The scattering length of the tail 1/r¹⁰ outside a hard core in the s wave, bounded by its Born series

In the continuum in three dimensions, H = −∇² + g v(r) (ħ = 1, mass ½), with v(r) = 1/r¹⁰ outside a hard core at r = 1, where the wavefunction vanishes. At zero energy and ℓ = 0 the radial function R approaches 1 − a/r. How tightly do N Born terms confine a at g = −64 and g = 2500, and what changes with ℓ = 1?

Bounds are rounded outwards (lower ones down, upper ones up), as is the limit on the eigenvalues x, but coefficients in formulas go to the nearest. Percentages, except shares of μ, come from the printed numbers.

Expand r R = Σ(−g)ⁿfₙ from the free solution f₀ = r − 1. Later orders are bounded and solve −fₙ₊₁″ = v fₙ with fₙ₊₁(1) = 0. Then a = 1 + m₀g − m₁g² + m₂g³ − …, with mₙ = fₙ₊₁(∞).

v f₀ = 1/r⁹ − 1/r¹⁰
f₁ = 1/252 − 1/(56r⁷) + 1/(72r⁸)
m₀ = 1/252 ≈ 0.003968254
v f₁ = 1/(252r¹⁰) − 1/(56r¹⁷) + 1/(72r¹⁸)
f₂ = 7/220320 − 1/(18144r⁸) + 1/(13440r¹⁵) − 1/(19584r¹⁶)
m₁ = 7/220320 ≈ 0.00003177197
v f₂ = 7/(220320r¹⁰) − 1/(18144r¹⁸) + 1/(13440r²⁵) − 1/(19584r²⁶)
f₃ = 263/912124800 − 7/(15863040r⁸) + 1/(4935168r¹⁶) − 1/(7418880r²³) + 1/(11750400r²⁴)
m₂ = 263/912124800 ≈ 2.883377×10⁻⁷
m₃ ≈ 2.664772×10⁻⁹, m₄ ≈ 2.470966×10⁻¹¹, m₅ ≈ 2.292762×10⁻¹³, m₆ ≈ 2.127693×10⁻¹⁵

These are moments of a positive measure μ on the eigenvalues x of the Birman–Schwinger kernel K = √v (−∇²)⁻¹ √v, and a − 1 = ∫ g dμ/(1 + gx). Here Tr K = 1/72 ≈ 0.013889 and Tr K² = 1/11016 ≈ 0.000090777, which exceeds each x², so 0 < x < 1/104. For g > −104, Jensen's inequality for dμ shows that 1 + (g/252)/(1 + 49g/6120) is below a for repulsion and above it for attraction. For x dμ it gives a ≤ 1 + g/252 − (7g²/220320)/(1 + 263g/28980). For (1 − 104x)dμ, whose mean is (m₁ − 104m₂)/(m₀ − 104m₁) = 2849/1059840, it gives a ≥ 1 + 0.000921625g/(1 + 2849g/1059840) + (19773g/6490124)/(1 + g/104). With m₀m₂ − m₁² = 13/96482534400, m₀m₃ − m₁m₂ ≈ 1.4134×10⁻¹² and m₁m₃ − m₂² ≈ 1.5264×10⁻¹⁵, the two-point Gauss rule sharpens the first formula to 1 + (g/252 + 9.85556×10⁻⁶ g²)/(1 + 16741g/1595880 + 0.0000113286g²). Decimals are shown rounded, while these formulas, the Born sums and the bounds use unrounded ones. The tables use such rules for N moments, fixing nodes at the ends of the range as needed (Radau, Lobatto), and gaps are relative to a − 1 as found by direct integration.

At g = −64 the sector has no bound state, since 64 < 104:
N | Born sum | lower | upper | gap
1 | 0.7460 | 0.339 | 0.747 | 72%
2 | 0.6159 | 0.407 | 0.480 | 13%
3 | 0.5403 | 0.4218 | 0.4356 | 2.4%
4 | 0.4956 | 0.4272 | 0.43046 | 0.57%
5 | 0.4691 | 0.43002 | 0.4302745 | 0.045%
6 | 0.4533 | 0.4302576 | 0.43026772 | 0.0018%
Direct integration (uncertified) gives 0.43026760, so the four-term sum misses by 11% and the Gauss rule by 0.034%.

At g = 2500 the series diverges, its radius being below m₀/m₁ ≈ 124.9:
N | Born sum | lower | upper | gap
1 | 10.92 | 1.396 | 10.93 | 1150%
2 | −187.7 | 1.472 | 2.99 | 183%
3 | 4318 | 1.602 | 2.538 | 113%
4 | −99780 | 1.729 | 2.349 | 75%
5 | 2313000 | 1.739 | 1.907 | 20%
6 | −5.366×10⁷ | 1.814 | 1.899 | 10%
7 | 1.245×10⁹ | 1.815 | 1.8361 | 2.5%
Direct integration (uncertified) gives 1.8295, so the upper bound has 84% of the slack at N = 4.

With ℓ = 1, R approaches r − a/r², r²R = Σ(−g)ⁿfₙ, f₀ = r³ − 1 and −fₙ₊₁″ + 2fₙ₊₁′/r = v fₙ with fₙ₊₁(1) = 0:
v f₀ = 1/r⁷ − 1/r¹⁰
f₁ = 3/220 − 1/(40r⁵) + 1/(88r⁸)
m₀ = 3/220 ≈ 0.01363636
v f₁ = 3/(220r¹⁰) − 1/(40r¹⁵) + 1/(88r¹⁸)
f₂ = 69/956384 − 3/(19360r⁸) + 1/(8320r¹³) − 1/(26752r¹⁶)
m₁ = 69/956384 ≈ 0.00007214675
m₂ = 901/1835374464, m₃ ≈ 3.462777×10⁻⁹
Now Tr K = 1/88 ≈ 0.011364 and Tr K² = 1/18392 ≈ 0.000054371, so 0 < x < 1/135. For g > −135, 1 + 0.00489220g/(1 + 0.00150753g) + 0.00874417g/(1 + g/135) ≤ a ≤ 1 + 3g/220 − (69g²/956384)/(1 + 11713g/1721412). At g = −64 that is −0.4107 ≤ a ≤ −0.3961, around the integrated −0.40354, a gap of 1.0% instead of 2.4%. The Gauss rule 1 + (3g/220 + 0.0000359359g²)/(1 + 0.00792606g + 5.93497×10⁻⁶ g²) gives a ≤ −0.40324. Numerically, the largest x is 1/140.5 instead of 1/107.8, and its share of μ 70% instead of 84%.